Seven impenetrable particles of unequal masses

Point particles of masses 2, 2, 3, 2, 6, 6 and 6 keep that order in a hard box of length 1. H = −Σ(1/mᵢ)∂ᵢ², and ψ vanishes at every contact, so this is a billiard in a 7-simplex. Bound its ground energy E, in units of π².

Bounds are rounded outwards (lower ones down, upper ones up). Percentages come from the printed bounds.

Equal masses m are free fermions with E = 140/m, and adding mass lowers E, so 70/3 ≤ E ≤ 70.

Let s₀, …, s₇ be the gaps. Their product φ is positive, and its local energy Hφ/φ, whose minimum is a lower bound (Barta), is 1/(s₀s₁) + 1/(s₁s₂) + 2/(3s₂s₃) + 1/(s₃s₄) + 1/(3s₄s₅) + 1/(3s₅s₆) + 1/(3s₆s₇). Apply AM–GM with the weights (8, 6, 5, 7, 4, 4, 6)/40. The resulting monomial is least at s = (8, 14, 11, 12, 11, 8, 10, 6)/80, so π²E ≥ 8×40³/(6⁶·8¹⁶·10¹⁰·11²²·12¹⁸·14²¹·15⁵·16⁸·24⁸·36⁶)^(1/40), or E ≥ 26.88.

Dropping the kinetic energy of every (k + 1)-th particle turns it into a wall that may stand anywhere. A block between walls costs e/length², and by Hölder the blocks together cost at least (Σ∛e)³. Unequal blocks are triangles and tetrahedra, certified by finite elements. Their e and all cube roots are rounded down.

k | frozen particles | blocks' masses and e | cost
1 | 1, 3, 5, 7 | (2) 1/2; (2) 1/2; (6) 1/6 | (0.793 + 0.793 + 0.550)³ ≥ 9.745
1 | 2, 4, 6 | (2) 1/2; (3) 1/3; (6) 1/6; (6) 1/6 | (0.793 + 0.693 + 0.550 + 0.550)³ ≥ 17.29
2 | 1, 4, 7 | (2, 3) 2.062; (6, 6) 5/6 | (1.272 + 0.941)³ ≥ 10.83
2 | 2, 5 | (2) 1/2; (3, 2) 2.062; (6, 6) 5/6 | (0.793 + 1.272 + 0.941)³ ≥ 27.16
2 | 3, 6 | (2, 2) 5/2; (2, 6) 1.555; (6) 1/6 | (1.357 + 1.158 + 0.550)³ ≥ 28.79
3 | 1, 5 | (2, 3, 2) 6.265; (6, 6) 5/6 | (1.843 + 0.941)³ ≥ 21.57
3 | 2, 6 | (2) 1/2; (3, 2, 6) 4.358; (6) 1/6 | (0.793 + 1.633 + 0.550)³ ≥ 26.35
3 | 3, 7 | (2, 2) 5/2; (2, 6, 6) 3.665 | (1.357 + 1.541)³ ≥ 24.33
3 | 4 | (2, 2, 3) 6.125; (6, 6, 6) 7/3 | (1.829 + 1.326)³ ≥ 31.40

Each particle moves in k of its k + 1 rows, so E ≥ 9.745 + 17.29 ≥ 27.03, E ≥ (10.83 + 27.16 + 28.79)/2 ≥ 33.39 and E ≥ (21.57 + 26.35 + 24.33 + 31.40)/3 ≥ 34.55. From above, try Πsᵃ, with a power a for each gap.

gap | adjacent Σ1/m | a | Σ(1/m)/(2a − 1) | mean s
s₀ | 1/2 | 3/2 | 1/4 | 4/31.5 = 0.127
s₁ | 1/2 + 1/2 = 1 | 7/4 | 2/5 | 4.5/31.5 = 0.143
s₂ | 1/2 + 1/3 = 5/6 | 7/4 | 1/3 | 4.5/31.5 = 0.143
s₃ | 1/3 + 1/2 = 5/6 | 7/4 | 1/3 | 4.5/31.5 = 0.143
s₄ | 1/2 + 1/6 = 2/3 | 3/2 | 1/3 | 4/31.5 = 0.127
s₅ | 1/6 + 1/6 = 1/3 | 5/4 | 2/9 | 3.5/31.5 = 0.111
s₆ | 1/6 + 1/6 = 1/3 | 5/4 | 2/9 | 3.5/31.5 = 0.111
s₇ | 1/6 | 1 | 1/6 | 3/31.5 = 0.095

With Σ(2a + 1) = 31.5 and the fourth column's sum, Dirichlet's integral gives π²E ≤ 30.5×29.5×(407/180)/4. A polynomial factor improves on it:

degree | terms | E ≤ | excess over 34.55 | time
0 | 1 | 51.54 | 49% | 6 ms
1 | 8 | 51.02 | 48% | 7 ms
2 | 36 | 47.34 | 37% | 9 ms
3 | 120 | 46.18 | 34% | 30 ms

So 34.55 ≤ E ≤ 46.18, where the lower bound is that of k = 3. The last trial state has the mean gaps (0.122, 0.154, 0.147, 0.146, 0.134, 0.107, 0.105, 0.085).